A ferromagnet with one antiferromagnetic bond on a graph of six sites and ten bonds

For spins ½, Dᵢⱼ = 1/4 − Sᵢ·Sⱼ projects a pair on its singlet. Up to which K is the polarized state, of energy 0, a ground state?
  (a) H = D₁₂ + D₁₃ + D₁₄ + D₂₄ + 2D₂₅ + D₂₆ + D₃₄ + D₃₆ + D₄₆ − K·D₃₅
  (b) H = D₁₂ + D₁₃ + 2D₁₄ + D₂₅ + D₂₆ + D₃₄ + D₃₅ + D₃₆ + 2D₄₆ − K·D₂₄
  (c) H = 4D₁₂ + 4D₁₃ + D₂₄ + 4D₂₅ + 4D₂₆ + D₃₄ + 4D₃₅ + 4D₃₆ + 4D₄₆ − K·D₁₄
  (d) H = 3D₁₂ + 3D₁₃ + D₁₄ + 2D₂₄ + 3D₂₅ + 3D₂₆ + 3D₃₅ + 3D₃₆ + D₄₆ − K·D₃₄

Bounds are rounded outwards (lower ones down, upper ones up).

(a) By the octopus inequality of Caputo, Liggett and Richthammer, a star of positive couplings obeys Σᵢ JᵢDₖᵢ ≥ Σ JᵢJⱼDᵢⱼ/ΣJ, summed over the pairs of its ends, just as a star of conductances equals a mesh. Remove sites 1, 4, 6 and 2 in turn:
  D₁₂ + D₁₃ + D₁₄ ≥ (1/3)D₂₃ + (1/3)D₂₄ + (1/3)D₃₄, making (4/3)D₂₄ and (4/3)D₃₄
  (4/3)D₂₄ + (4/3)D₃₄ + D₄₆ ≥ (16/33)D₂₃ + (4/11)D₂₆ + (4/11)D₃₆, making (9/11)D₂₃, (15/11)D₂₆ and (15/11)D₃₆
  (15/11)D₂₆ + (15/11)D₃₆ ≥ (15/22)D₂₃, making (3/2)D₂₃
  (3/2)D₂₃ + 2D₂₅ ≥ (6/7)D₃₅
So H ≥ (6/7 − K)D₃₅, whatever the number of flipped spins.

One flipped spin with amplitudes cᵢ has 2⟨ψ|Dᵢⱼ|ψ⟩ = (cᵢ − cⱼ)². Take the network's voltages, in reverse order: c₃ = 7, c₅ = 0,
  c₂ = (4c₅ + 3c₃)/7 = 3
  c₆ = (c₂ + c₃)/2 = 5
  c₄ = (4c₂ + 4c₃ + 3c₆)/11 = 5
  c₁ = (c₂ + c₃ + c₄)/3 = 5
Then 2⟨ψ|H|ψ⟩ = 2² + 2² + 2² + 2·3² + 2² + 2² + 2² − 7²K = 42 − 49K. The threshold is exactly K = 6/7 ≈ 0.8571.

Subtracting the mean of c leaves this unchanged, and makes the squared norm 133 − 25²/6 = 173/6. At K = 1, then, the ground-state energy is at least 6/7 − 1 = −1/7 ≥ −0.1429 and at most (42 − 49)/(2·(173/6)) = −21/173 ≤ −0.1213. Numerically (uncertified) it is −0.122.

(b) Remove sites 5, 1, 3 and 6 in turn:
  D₂₅ + D₃₅ ≥ (1/2)D₂₃
  D₁₂ + D₁₃ + 2D₁₄ ≥ (1/4)D₂₃ + (1/2)D₂₄ + (1/2)D₃₄, making (3/4)D₂₃ and (3/2)D₃₄
  (3/4)D₂₃ + (3/2)D₃₄ + D₃₆ ≥ (9/26)D₂₄ + (3/13)D₂₆ + (6/13)D₄₆, making (11/13)D₂₄, (16/13)D₂₆ and (32/13)D₄₆
  (16/13)D₂₆ + (32/13)D₄₆ ≥ (32/39)D₂₄, making (5/3)D₂₄
So H ≥ (5/3 − K)D₂₄.

The voltages are c₂ = 3, c₄ = 0,
  c₆ = (c₂ + 2c₄)/3 = 1
  c₃ = (6c₄ + 4c₆ + 3c₂)/13 = 1
  c₁ = (c₂ + c₃ + 2c₄)/4 = 1
  c₅ = (c₂ + c₃)/2 = 2
Then 2⟨ψ|H|ψ⟩ = 2² + 2·1² + 1² + 2² + 1² + 1² + 2·1² − 3²K = 15 − 9K. The threshold is exactly K = 5/3 ≈ 1.6667.

The squared norm becomes 16 − 8²/6 = 16/3. At K = 2, then, the ground-state energy is at least 5/3 − 2 = −1/3 ≥ −0.3334 and at most (15 − 18)/(2·(16/3)) = −9/32 ≤ −0.2812. Numerically it is −0.289.

(c) Remove sites 5, 6, 2 and 3 in turn:
  4D₂₅ + 4D₃₅ ≥ 2D₂₃
  4D₂₆ + 4D₃₆ + 4D₄₆ ≥ (4/3)D₂₃ + (4/3)D₂₄ + (4/3)D₃₄, making (10/3)D₂₃, (7/3)D₂₄ and (7/3)D₃₄
  4D₁₂ + (10/3)D₂₃ + (7/3)D₂₄ ≥ (40/29)D₁₃ + (28/29)D₁₄ + (70/87)D₃₄, making (156/29)D₁₃ and (91/29)D₃₄
  (156/29)D₁₃ + (91/29)D₃₄ ≥ (1092/551)D₁₄, making (56/19)D₁₄
So H ≥ (56/19 − K)D₁₄.

The voltages are c₁ = 19, c₄ = 0,
  c₃ = (12c₁ + 7c₄)/19 = 12
  c₂ = (12c₁ + 7c₄ + 10c₃)/29 = 12
  c₆ = (c₂ + c₃ + c₄)/3 = 8
  c₅ = (c₂ + c₃)/2 = 12
Then 2⟨ψ|H|ψ⟩ = 4·7² + 4·7² + 12² + 4·4² + 12² + 4·4² + 4·8² − 19²K = 1064 − 361K. The threshold is exactly K = 56/19 ≈ 2.9474.

The squared norm becomes 857 − 63²/6 = 391/2. At K = 3, then, the ground-state energy is at least 56/19 − 3 = −1/19 ≥ −0.0527 and at most (1064 − 1083)/(2·(391/2)) = −19/391 ≤ −0.0485. Numerically it is −0.049.

(d) Remove sites 5, 1, 2 and 6 in turn:
  3D₂₅ + 3D₃₅ ≥ (3/2)D₂₃
  3D₁₂ + 3D₁₃ + D₁₄ ≥ (9/7)D₂₃ + (3/7)D₂₄ + (3/7)D₃₄, making (39/14)D₂₃ and (17/7)D₂₄
  (39/14)D₂₃ + (17/7)D₂₄ + 3D₂₆ ≥ (663/805)D₃₄ + (117/115)D₃₆ + (102/115)D₄₆, making (144/115)D₃₄, (462/115)D₃₆ and (217/115)D₄₆
  (462/115)D₃₆ + (217/115)D₄₆ ≥ (14322/11155)D₃₄, making (246/97)D₃₄
So H ≥ (246/97 − K)D₃₄.

The voltages are c₃ = 97, c₄ = 0,
  c₆ = (66c₃ + 31c₄)/97 = 66
  c₂ = (34c₄ + 42c₆ + 39c₃)/115 = 57
  c₁ = (3c₂ + 3c₃ + c₄)/7 = 66
  c₅ = (c₂ + c₃)/2 = 77
Then 2⟨ψ|H|ψ⟩ = 3·9² + 3·31² + 66² + 2·57² + 3·20² + 3·9² + 3·20² + 3·31² + 66² − 97²K = 23862 − 9409K. The threshold is exactly K = 246/97 ≈ 2.5361.

The squared norm becomes 27299 − 363²/6 = 10675/2. At K = 3, then, the ground-state energy is at least 246/97 − 3 = −45/97 ≥ −0.4640 and at most (23862 − 28227)/(2·(10675/2)) = −873/2135 ≤ −0.4088. Numerically it is −0.413.